Heisenberg triangular-lattice fragment of four spins with a mode that stretches one bond and shortens another

With Pauli matrices X, Y, Z, and no cut-off on the quanta, whose energy is the unit,
H = h + a†a + gV(a + a†), g = 0.6,
h = X₁X₂ + Y₁Y₂ + Z₁Z₂ + X₁X₃ + Y₁Y₃ + Z₁Z₃ + X₂X₃ + Y₂Y₃ + Z₂Z₃ + X₂X₄ + Y₂Y₄ + Z₂Z₄ + X₃X₄ + Y₃Y₄ + Z₃Z₄,
V = −X₂X₄ − Y₂Y₄ − Z₂Z₄ + X₃X₄ + Y₃Y₄ + Z₃Z₄.
Enclose the lowest energy E.

Bounds, which may include a small safety margin, are rounded outwards (lower ones down, upper ones up). Gaps come from the printed numbers.

h has the lowest level −7.000. With |A|² = A†A, dropping |a + gV|² leaves h − 0.36V² ≥ −11.320, where
V² = 6 − 2(X₂X₃ + Y₂Y₃ + Z₂Z₃ + X₂X₄ + Y₂Y₄ + Z₂Z₄ + X₃X₄ + Y₃Y₄ + Z₃Z₄).
The bound ignores the commutators
C = [h, V] = 2i(X₁Y₂Z₄ − X₁Z₂Y₄ − Y₁X₂Z₄ + Y₁Z₂X₄ + Z₁X₂Y₄ − Z₁Y₂X₄ − X₁Y₃Z₄ + X₁Z₃Y₄ + Y₁X₃Z₄ − Y₁Z₃X₄ − Z₁X₃Y₄ + Z₁Y₃X₄),
D = [V, C] = −8(X₁X₂ + Y₁Y₂ + Z₁Z₂ + X₁X₃ + Y₁Y₃ + Z₁Z₃) + 16(X₁X₄ + Y₁Y₄ + Z₁Z₄) + 4(X₁X₂Y₃Y₄ + X₁X₂Z₃Z₄ + X₁Y₂X₃Y₄ + X₁Z₂X₃Z₄ + Y₁X₂Y₃X₄ + Y₁Y₂X₃X₄ + Y₁Y₂Z₃Z₄ + Y₁Z₂Y₃Z₄ + Z₁X₂Z₃X₄ + Z₁Y₂Z₃Y₄ + Z₁Z₂X₃X₄ + Z₁Z₂Y₃Y₄) − 8(X₁Y₂Y₃X₄ + X₁Z₂Z₃X₄ + Y₁X₂X₃Y₄ + Y₁Z₂Z₃Y₄ + Z₁X₂X₃Z₄ + Z₁Y₂Y₃Z₄),
C†C = 48 − 8(X₁X₂ + Y₁Y₂ + Z₁Z₂ + X₁X₃ + Y₁Y₃ + Z₁Z₃ + X₂X₄ + Y₂Y₄ + Z₂Z₄ + X₃X₄ + Y₃Y₄ + Z₃Z₄) − 16(X₁X₄ + Y₁Y₄ + Z₁Z₄ + X₂X₃ + Y₂Y₃ + Z₂Z₃) + 16(X₁X₂X₃X₄ + Y₁Y₂Y₃Y₄ + Z₁Z₂Z₃Z₄) + 8(X₁X₂Y₃Y₄ + X₁X₂Z₃Z₄ + X₁Y₂X₃Y₄ + X₁Z₂X₃Z₄ + Y₁X₂Y₃X₄ + Y₁Y₂X₃X₄ + Y₁Y₂Z₃Z₄ + Y₁Z₂Y₃Z₄ + Z₁X₂Z₃X₄ + Z₁Y₂Z₃Y₄ + Z₁Z₂X₃X₄ + Z₁Z₂Y₃Y₄).

Eigenstates have ⟨[H, Va]⟩ = ⟨(C − V)a − gV²⟩ = 0. Adding cg times this and its adjoint turns the square into |a + g(1 − c)V − gcC|², and leaves h − g²[(1 + c²)V² − c(1 − c)D + c²C†C]. Its lowest level, a lower bound on E for any c, is at least −10.673 at c = 0.02, −10.381 at 0.03, −9.863 at 0.05, −11.165 at 0.1 and −13.379 at 0.15 (near the best of eleven values tried, 7 ms in all). For c = 0.05 the operator is
h − 0.3609V² + 0.0171D − 0.0009C†C = −2.2086 + 0.8704(X₁X₂ + Y₁Y₂ + Z₁Z₂ + X₁X₃ + Y₁Y₃ + Z₁Z₃) + 0.288(X₁X₄ + Y₁Y₄ + Z₁Z₄) + 1.7362(X₂X₃ + Y₂Y₃ + Z₂Z₃) + 1.729(X₂X₄ + Y₂Y₄ + Z₂Z₄ + X₃X₄ + Y₃Y₄ + Z₃Z₄) − 0.0144(X₁X₂X₃X₄ + Y₁Y₂Y₃Y₄ + Z₁Z₂Z₃Z₄) + 0.0612(X₁X₂Y₃Y₄ + X₁X₂Z₃Z₄ + X₁Y₂X₃Y₄ + X₁Z₂X₃Z₄ + Y₁X₂Y₃X₄ + Y₁Y₂X₃X₄ + Y₁Y₂Z₃Z₄ + Y₁Z₂Y₃Z₄ + Z₁X₂Z₃X₄ + Z₁Y₂Z₃Y₄ + Z₁Z₂X₃X₄ + Z₁Z₂Y₃Y₄) − 0.1368(X₁Y₂Y₃X₄ + X₁Z₂Z₃X₄ + Y₁X₂X₃Y₄ + Y₁Z₂Z₃Y₄ + Z₁X₂X₃Z₄ + Z₁Y₂Y₃Z₄).

The adiabatic bound works with the coordinate q = (a + a†)/2 instead. The zero-point energy of an oscillator of frequency κ gives a†a ≥ (1 − κ²)q² − (1 − κ)/2, and what is left can be minimized at each q. The lowest level of h + 1.2qV is concave in q, so it lies above its chords, and its slope is at most 4.2 in size. At q = 0, ±0.4, …, ±2.8 it is at least −7.001, −7.601, −8.881, −10.375, −11.946, −13.552, −15.176, −16.81. With κ = 0.05 the worst piece is −5.432 − 4.06q + 0.9975q² − 0.475, at q ≈ 2.035, so E ≥ −10.039. A finer and wider grid gives −10.037 at κ = 0.05, and a coherent state at q = 2 gives E ≤ −9.551.

Ritz gives −7.751 with 1 quantum, −8.220 with 2, −8.957 with 4, −9.500 with 8 and −9.567840 with 16. From below, E ≥ x if every 16×16 pivot Fₙ = h + n − x − (n + 1)g²VFₙ₊₁⁻¹V is positive, where a completed square shows Fₙ ≥ n/2 for large n. With that and Ritz at 43 quanta, E is in [−9.5678588, −9.5678587] (40 ms). Relative to the shift from h's level (≈ 2.57) the gaps are 68% (square), 11% (commutator) and 18% (adiabatic).

uncertified means | h | V² | D | C†C
lowest level at c = 0 | −7.00 | 12.00 | 96.00 | 192.00
at c = 0.05 | −7.00 | 12.00 | 96.00 | 192.00
Ritz state, with ⟨a†a⟩ ≈ 4.0 | −5.50 | 12.00 | 23.84 | 192.00

As g varies, with the lower bounds on the left:
g | square | commutator (c) | adiabatic (κ) | E | coherent state
0.15 | −7.270 | −7.098 (0.15) | −7.076 (0.85) | [−7.057, −7.056] | −6.999
0.3 | −8.080 | −7.392 (0.15) | −7.364 (0.4) | [−7.269, −7.268] | −7.005
0.45 | −9.430 | −8.094 (0.1) | −8.312 (0.1) | [−7.937, −7.936] | −7.841
0.6 | −11.320 | −9.863 (0.05) | −10.037 (0.05) | [−9.568, −9.567] | −9.551
0.9 | −16.720 | −15.132 (0.03) | −15.323 (0.05) | [−14.826, −14.825] | −14.822
1.2 | −24.280 | −22.941 (0.01) | −22.838 (0) | [−22.339, −22.338] | −22.327